Bounds on the magnetization of the ionic Hubbard model on a chain with triangles and four sites per cell at n = 5/8

Spin-½ electrons move on an infinite one-dimensional lattice with sites A, B, C and D in each cell. Each cell's bonds, with the far end's cell offset in brackets, are of four types:
  α: A–B
  β: B–C, B–D
  γ: C–D
  δ: C–D(1)
Coordination numbers are 1 for A, and 3 for B, C and D.

  H = −Σ_bonds t T_ij + Σ_sites [U d_i + ε n_i],

with T_ij = Σ_σ (c†_iσ c_jσ + h.c.), n_i = n_i↑ + n_i↓ and d_i = n_i↑ n_i↓. Here t = 1 and U = 5; ε = −1 on A; ε = 1 on B, C and D. There are n = 5/8 electrons per site, or 5/2 per cell. Let m be twice the total Sᶻ per site, and e(m) the lowest energy per site at that m. How large can m be in a ground state, with and without a field term −b m?

Bounds are rounded outwards (lower ones down, upper ones up), and the lines' intercepts down. Percentages come from the printed numbers, and the percentage of saturation is rounded up.

Lower bounds come from Anderson's argument. In a symmetry-averaged state equivalent terms have equal means, so one cell of H − μ Σ n_i − 2bSᶻ has the same mean as any cluster operator h with the same total coefficient for each type of term. That mean is at least the lowest level of h over all particle numbers, or the sum of these if several clusters share h. The equivalent sites are C ~ D. The coefficients are optimized on the sites A0 B0 C0 D0 (I) and B0 C0 D0 D1 (II), and then on A0 B0 C0 D0 B1 C1 D1, there with T_ij and S_i·S_j allowed on further pairs (S_i the spin at i), in 4 s a point. Sites are named by position, so B1 is site B of cell 1. Upper bounds are from matrix-product states of bond dimension up to 56. The gap between the two is given relative to the energy 0.831 that the lowest trial state gains over uncorrelated sites, filled at random so as to minimize just the on-site terms. These have energy 0.125.

At m = 1/8, with sites numbered from 1 as listed, the coefficients on four sites, at μ = 0.59 and b = 0.01, round to
  h on I = −T_12 − 1.34(T_23 + T_24)/2 − 0.39 T_34 + 5 d_1 + 4.05 d_2 + 3.65(d_3 + d_4)/2 − 1.59 n_1 + 0.64 n_2 + 0.51(n_3 + n_4)/2 − 0.02 Sᶻ_1 − 0.03 Sᶻ_2 + 0.1(Sᶻ_3 + Sᶻ_4)/2.
  h on II = −0.56 T_12 − 0.1 T_13 − 0.61 T_23 − T_24 + 0.95 d_1 + 4.04 d_2 + 0.96 d_3 + 1.35 d_4 − 0.23 n_1 + 0.56 n_2 − 0.23 n_3 − 0.02 n_4 + 0.01 Sᶻ_1 − 0.08 Sᶻ_2 − 0.04 Sᶻ_3 − 0.02 Sᶻ_4.
With 0, 1, 2, … electrons the lowest levels are about 0.00, −2.05, −2.926, −2.926, −1.86, 0.04, 2.50, 6.38, 11.82 on I; 0.00, −1.17, −1.932, −1.938, −1.75, −0.99, −0.17, 2.40, 7.46 on II. The proved minima give e ≥ [−2.9262 − 1.9376 + 0.59 × 2.5 + 0.01 × 0.5]/4 ≥ −0.846. A separate certificate, not shown, has less rounded coefficients, and its own minima over all particle numbers give −0.845.

At m = 1/2, the coefficients on four sites, at μ = 0.59 and b = 0.95, round to
  h on I = −T_12 − 0.32(T_23 + T_24)/2 + 0.03 T_34 + 5 d_1 + 1.52 d_2 + 0.28(d_3 + d_4)/2 − 1.59 n_1 + 0.13 n_2 + 0.11(n_3 + n_4)/2 − 1.9 Sᶻ_1 − 0.49 Sᶻ_2 − 0.1(Sᶻ_3 + Sᶻ_4)/2.
  h on II = −1.22 T_12 − 0.46 T_13 − 1.03 T_23 − T_24 + 3.48 d_1 + 7.13 d_2 + 2.12 d_3 + 0.47 d_4 + 0.28 n_1 + 0.22 n_2 + 0.13 n_3 + 0.36 n_4 − 1.41 Sᶻ_1 − 1.85 Sᶻ_2 − 1.29 Sᶻ_3 − 0.56 Sᶻ_4.
The levels are about 0.00, −2.90, −2.980, −2.980, −2.92, −2.75, −2.27, −0.62, 4.10 on I; 0.00, −2.60, −2.849, −2.852, −2.46, −0.79, 1.87, 6.30, 15.18 on II. The proved minima give e ≥ [−2.9797 − 2.8519 + 0.59 × 2.5 + 0.95 × 2]/4 ≥ −0.615. A separate certificate with less rounded coefficients gives −0.614.

The table's other lower bounds, including all those on 7 sites, come from separate certificates that are not shown. Unless stated otherwise, what follows uses the better lower bound in each row. Full polarization is m = 5/8. Each certificate holds at every m, as a line of slope b below e(m).
m | lower bound, 4 sites | lower bound, 7 sites | upper bound | gap | the better bound's line
0 | −0.846 | −0.746 | −0.705 | 4.9% | −0.746
1/8 | −0.845 | −0.745 | −0.706 | 4.7% | −0.753 + 0.064m
1/4 | −0.813 | −0.727 | −0.690 | 4.5% | −0.776 + 0.193m
3/8 | −0.725 | −0.696 | −0.655 | 4.9% | −0.867 + 0.454m
1/2 | −0.614 | −0.577 | −0.548 | 3.5% | −1.087 + 1.02m
5/8 | −0.488 | −0.446 | −0.429 | 2.0% | –
At full polarization any large enough b will do, so no line is listed.

Without a field, no line may lie above a trial energy at the ground state's m. Here the state with m = 1/8 reaches −0.706, so m ≤ (−0.706 + 0.867)/0.454 ≤ 0.36. That is 58% of saturation at most. By convexity and spin reversal e(0) is the minimum, so full polarization costs at least −0.446 + 0.706 = 0.26 and at most −0.429 + 0.746 = 0.317 per site. To beat the state with m = 3/8, saturation needs b ≥ (−0.446 + 0.655)/0.25 ≥ 0.836.

In a field, m minimizes e − bm. A line a + sm and a trial value Φ of e − bm then require a + (s − b)m ≤ Φ.
  At b = 0.2 the state with m = 1/4 reaches −0.740, so m ≤ (−0.740 + 1.087)/(1.02 − 0.2) ≤ 0.43.
  At b = 0.4 the state with m = 3/8 reaches −0.805, so m ≥ (−0.805 + 0.753)/(0.064 − 0.4) ≥ 0.15 and m ≤ (−0.805 + 1.087)/(1.02 − 0.4) ≤ 0.46.
  At b = 0.6 the state with m = 3/8 reaches −0.880, so m ≥ (−0.880 + 0.776)/(0.193 − 0.6) ≥ 0.25 and m ≤ (−0.880 + 1.087)/(1.02 − 0.6) ≤ 0.50.
  At b = 0.8 the state with m = 3/8 reaches −0.955, so m ≥ (−0.955 + 0.776)/(0.193 − 0.8) ≥ 0.29 and m ≤ (−0.955 + 1.087)/(1.02 − 0.8) ≤ 0.60.

Convexity also brackets the field that holds a given m between chords (lower limits under 0.01 are left out):
  m = 1/8: b ≤ (−0.655 + 0.745)/0.25 ≤ 0.36
  m = 1/4: b ≤ (−0.655 + 0.727)/0.125 ≤ 0.58
  m = 3/8: b ≥ (−0.696 + 0.706)/0.25 ≥ 0.04 and b ≤ (−0.429 + 0.696)/0.25 ≤ 1.07
  m = 1/2: b ≥ (−0.577 + 0.655)/0.125 ≥ 0.62 and b ≤ (−0.429 + 0.577)/0.125 ≤ 1.19